Ground-state conditions on ⟨ZZ⟩ for the transverse-field Ising ferromagnet on the dice lattice, h = 3

Spins 1/2 with Pauli matrices X, Y, Z sit on the infinite dice lattice (the dual of the tiling 3.6.3.6). Its 2D cell has three sites (A, B1, B2), and B1(1,0) is B1 shifted by (1,0) cells. Each cell's six bonds are equivalent, with J = −1: A–B1, A–B1(1,0), A–B1(0,1), A–B2, A–B2(−1,0), A–B2(0,−1).
H = Σ J ZᵢZⱼ − h Σ Xᵢ counts each bond once, with h = 3. Bound z, the mean of ⟨ZZ⟩ over the bonds, from both sides, for every periodic state that has the least energy per site, e.

Bounds and ranges are rounded outwards (lower ends down, upper ends up). Widths and percentages come from the printed numbers.

Let z be the mean of ⟨ZZ⟩ over the bonds and x(A), x(B) those of ⟨X⟩ over each letter's sites. Then e = −2z − x(A) − 2x(B). A ground state is stationary, ⟨[H, O]⟩ = 0 for any local O. It is also stable, ⟨P†[H, P]⟩ ≥ 0, as no local operator P can lower its energy (Bratteli–Kishimoto–Robinson). Both conditions are linear in the state, so they survive averaging over symmetries.

Call A site 0 and its neighbours B1, B2, B1(1,0), B1(0,1), B2(−1,0), B2(0,−1) sites 1 to 6. Then
  [H, Z₀]/2i = 3Y₀
  [H, Y₀]/2i = −3Z₀ + X₀Z₁ + X₀Z₂ + X₀Z₃ + X₀Z₄ + X₀Z₅ + X₀Z₆
For P = aZ₀ + ibY₀, stability reads a²(3x(A)) + 2ab(3) + b²(3x(A) + 6z) ≥ 0 for all real a and b. So x(A) > 0 and, since |⟨ZZ⟩| ≤ 1, the determinant gives 3x(A)² + 6x(A) ≥ 3. That alone proves x(A) ≥ 0.414.
Stationarity of Y₀Z₁, with equivalent strings merged, is
  x(A) + 3⟨Y₀Y₁⟩ − 3z + ⟨X₀Z₁Z₂⟩ + 2⟨X₀Z₁Z₃⟩ + 2⟨X₀Z₁Z₅⟩ = 0.

Any state bounds e from above. These repeat a unit along the given cell vectors, perhaps with commuting or disjoint gates on top, so that interval arithmetic can evaluate them on the infinite lattice.
optimized unit | repeated by | e ≤
three unentangled spins | (1,0) (0,1) | −3.1622
three spins with 6 commuting gates exp(−iθSᶻSᶻ), one a bond, in local axes | (1,0) (0,1) | −3.2027
one 15-site cluster | (2,−3) (1,1) | −3.1909
one 12-site cluster joined by three 4-site gates | (2,0) (0,2) | −3.2078

The matrix ⟨P†Q⟩ over any list of operators is positive semidefinite in every state. A ground state averaged over symmetries keeps its energy, so entries can be equated under translations and 12 point operations, and many vanish or coincide by spin symmetries and time reversal. Optimizing over the remaining entries, or moments, is a semidefinite program, whose dual certificate is verified in interval arithmetic. Lists are centred on A and B1, with 1 included, and reach is the sum of an operator's sites' distances from the centre, in bonds. This positivity uses X, Y, Z to reach 3 (93+75); H's own bond strings to reach 3 (18+18); other Pauli strings on bonds to reach 1 (48+24); products of spins two steps apart to reach 2 (189+135). Stability uses X, Y, Z to reach 3 (93+75); bond strings to reach 1 (54+27). The equations come from those short products O of two listed operators whose commutator needs no new moment. Each row minimizes and maximizes z, and also e where no trial energy is assumed.
row | constraints | moments | equations | z | width, of the possible 2 | e | seconds for z
1 | positivity, and e at most the unentangled state's | 871 | 0 | 0.124 to 0.640 | 26% | ≥ −3.2289 | 4
2 | positivity, and e at most the best trial state's | 871 | 0 | 0.227 to 0.537 | 16% | ≥ −3.2289 | 3
3 | positivity and stationarity, with no trial state | 871 | 23 | −0.644 to 0.644 | 64% | −3.2284 to 3.2284 | 3
4 | row 3, and stability for P on one site | 871 | 23 | 0.137 to 0.499 | 18% | −3.2284 to −3.0140 | 4
5 | row 3, and stability for sums of one-site operators | 934 | 45 | 0.193 to 0.466 | 14% | −3.2274 to −3.1215 | 4
6 | row 5, with bond strings in those sums | 1326 | 135 | 0.206 to 0.422 | 11% | −3.2273 to −3.1762 | 7
7 | row 6 without stationarity | 1326 | 0 | 0.194 to 0.432 | 12% | −3.2289 to −3.1724 | 6
8 | row 6, and e at most the best trial state's | 1326 | 135 | 0.271 to 0.422 | 7.6% | ≥ −3.2273 | 8
9 | row 8 with longer lists | 3329 | 365 | 0.276 to 0.412 | 6.8% | ≥ −3.2233 | 79

Row 9 takes H's own bond strings to reach 5 (42+39); three-spin products to reach 2 (405+81) for positivity and X, Y, Z to reach 5 (219+192) for stability. The trial energy alone (row 2) leaves a window of 0.31, stability and stationarity alone (row 6) leave 0.216, and together (row 8) they leave 0.151. With no wavefunction at all, the conditions prove e ≤ −3.1762, which beats the unentangled state but not the best one.

The rows' certificates aren't printed. Row 9 gives the best lower bound on e, and a trial state the best upper one. So −3.2233 ≤ e ≤ −3.2078, which is 0.0456 to 0.0611 below the unentangled state's −3.1622. Quantum Monte Carlo on 972 sites at temperature 1/10 gives an uncertified −3.2111 ± 0.0006.
The result is 0.276 ≤ z ≤ 0.412, from row 9. The unentangled state has 0.474, which is ruled out, and the best trial state has 0.396. Row 8 also bounds other symmetry-averaged means:
mean | proved range
x(A) | 0.709 to 0.844
x(B) | 0.832 to 0.912
ZZ on A–A(1,0) (2 steps apart) | 0.217 to 0.471
ZZ on A–B1(1,1) (3 steps apart) | 0.143 to 0.368
ZZ on A–B1(−1,0) (3 steps apart) | 0.126 to 0.367
ZZ on A–A(1,1) (4 steps apart) | 0.137 to 0.480

At other fields, row 6 needs no trial state to give:
h | z | e | width of e's range, relative to its lower end
1 | 0.332 to 0.933 | −2.1380 to −1.3154 | 38%
2 | 0.298 to 0.739 | −2.5466 to −2.2449 | 12%
4 | 0.143 to 0.162 | −4.1364 to −4.1323 | 0.099%
5 | 0.109 to 0.112 | −5.1049 to −5.1041 | 0.016%
7 | 0.074 to 0.075 | −7.0731 to −7.0729 | 0.0028%